Closed-walk bounds for the Kitaev model on a 3/8-depleted square lattice, K = (1, 3, 3)

Spins 1/2, with their three Pauli matrices Γ, sit on an infinite square lattice with 3/8 of its sites removed. Its 2D cell has five sites (A1, A2, B1, B2, C), and A2(1,0) is A2 shifted by (1,0) cells. Each cell's six bonds form three symmetry classes:
class 1, K₁ = 1: A1–A2, A1–A2(1,0) (making chains)
class 2, K₂ = 3: B1–C, B2–C(0,−1) (making three-site paths)
class 3, K₃ = 3: A1–B2, A2–B1 (making dimers)
A site uses a different Γ for each of its bonds in H = Σ K ΓᵢΓⱼ. Bound the ground-state energy per site, e, without assuming a flux sector.

Bounds are rounded outwards (lower ones down, upper ones up). Gaps come from the printed bounds.

Kitaev's mapping turns H into free Majorana fermions with conserved bond signs uᵢⱼ = −uⱼᵢ = ±1. For the best signs, e = −⟨|ε|⟩/2, averaged over the eigenvalues ε of Mᵢⱼ = iKuᵢⱼ. Row sums show |ε| ≤ 6. The moments μₙ = ⟨εⁿ⟩ count closed walks, and odd loops cancel against their reverses. Let w₁, w₂ be the mean product of iu around these loops, from −1 (π flux) to 1:
w₁: A1–A2–B1–C–B2(0,1)–A1(0,1)–A2(1,1)–A1(1,1)–B2(1,1)–C(1,0)–B1(1,0)–A2(1,0), one dodecagon a cell
w₂: A1–A2–B1–C–B2(0,1)–A1(0,1)–A2(1,1)–A1(1,1)–A2(2,1)–A1(2,1)–B2(2,1)–C(2,0)–B1(2,0)–A2(2,0)–A1(1,0)–A2(1,0), one 16-site loop a cell
With ΣK² = 11 at A1, 18 at B1 and 18 at C,
  μ₂ = 76/5
  μ₄ = 1776/5
  μ₆ = 46372/5
  μ₈ = 1269536/5
  μ₁₀ = 35535816/5
  μ₁₂ = 1006643928/5 + (157464/5)w₁
  μ₁₄ = 28734325836/5 + (18003384/5)w₁
  μ₁₆ = 824895111744/5 + (1262441376/5)w₁ + (209952/5)w₂

Cauchy–Schwarz gives e ≥ −√μ₂/2 ≥ −1.9494. An even polynomial that touches t = |ε| from above at 2 and 5 uses more:
  5900 + 2211t² − 68t⁴ + t⁶ − 6860t = (t − 2)²(t − 5)²(59 + 14t + t²) ≥ 0.
Averaging gives 6860⟨|ε|⟩ ≤ 24628 for any flux. So e ≥ −6157/3430 > −1.7951.

For a trial sector, take u = 1 along each bond as listed, but −1 on A1–A2, repeated by (1,2) and (1,0). Then w₁ = −1 and w₂ = 1, and this sector has μ₄ = 1776/5 and μ₆ = 46372/5. Hölder's inequality gives e ≤ −√(μ₂³/μ₄)/2 ≤ −1.5721, and polynomials under |ε| of degree 8, 12, 16, 20 and 60 give −1.6883, −1.7025, −1.7112, −1.7246 and −1.7369. An uncertified band sum is −1.7376.

Any even polynomial above |ε| on [0, 6] bounds e from below once every loop is given its worst flux. A linear program picks one of each degree, and Sturm's theorem checks it. The last two columns describe the uncertified optimum, and like the gap they use the loop relations.
degree | loop types | e ≥ | with loop relations | relative gap to −1.7369 | touches at t | w₁, w₂
2 | 0 | −1.9494 | −1.9494 | 12% | 3.9 | –
4 | 0 | −1.8494 | −1.8494 | 6.5% | 3.0, 6.0 | –
6 | 0 | −1.7931 | −1.7931 | 3.2% | 2.1, 5.2 | –
8 | 0 | −1.7817 | −1.7817 | 2.6% | 1.9, 4.9, 6.0 | –
10 | 0 | −1.7591 | −1.7591 | 1.3% | 1.2, 3.5, 5.3 | –
12 | 1 | −1.7527 | −1.7527 | 0.91% | 1.0, 3.3, 5.3, 6.0 | −1
14 | 1 | −1.7463 | −1.7463 | 0.54% | 0.8, 3.1, 4.8, 5.4 | −1
16 | 2 | −1.7441 | −1.7441 | 0.41% | 0.7, 3.0, 4.4, 5.4, 6.0 | −1, 1
18 | 2 | −1.7400 | −1.7400 | 0.18% | 0.6, 2.6, 3.6, 5.1, 5.5 | −1, 1
20 | 3 | −1.7399 | −1.7398 | 0.17% | 0.6, 2.6, 3.6, 5.1, 5.5, 6.0 | −1, 1
The 6 loop relations at degree 20 are the linear inequalities that follow when two loops' signs fix that of a third.

The best lower bound is the table's entry for degree 20 with loop relations, from a separate polynomial that isn't printed. So −1.7398 ≤ e ≤ −1.7369. The 0.0029 between the bounds is too wide for this energy argument to fix the sign of w₁ or w₂.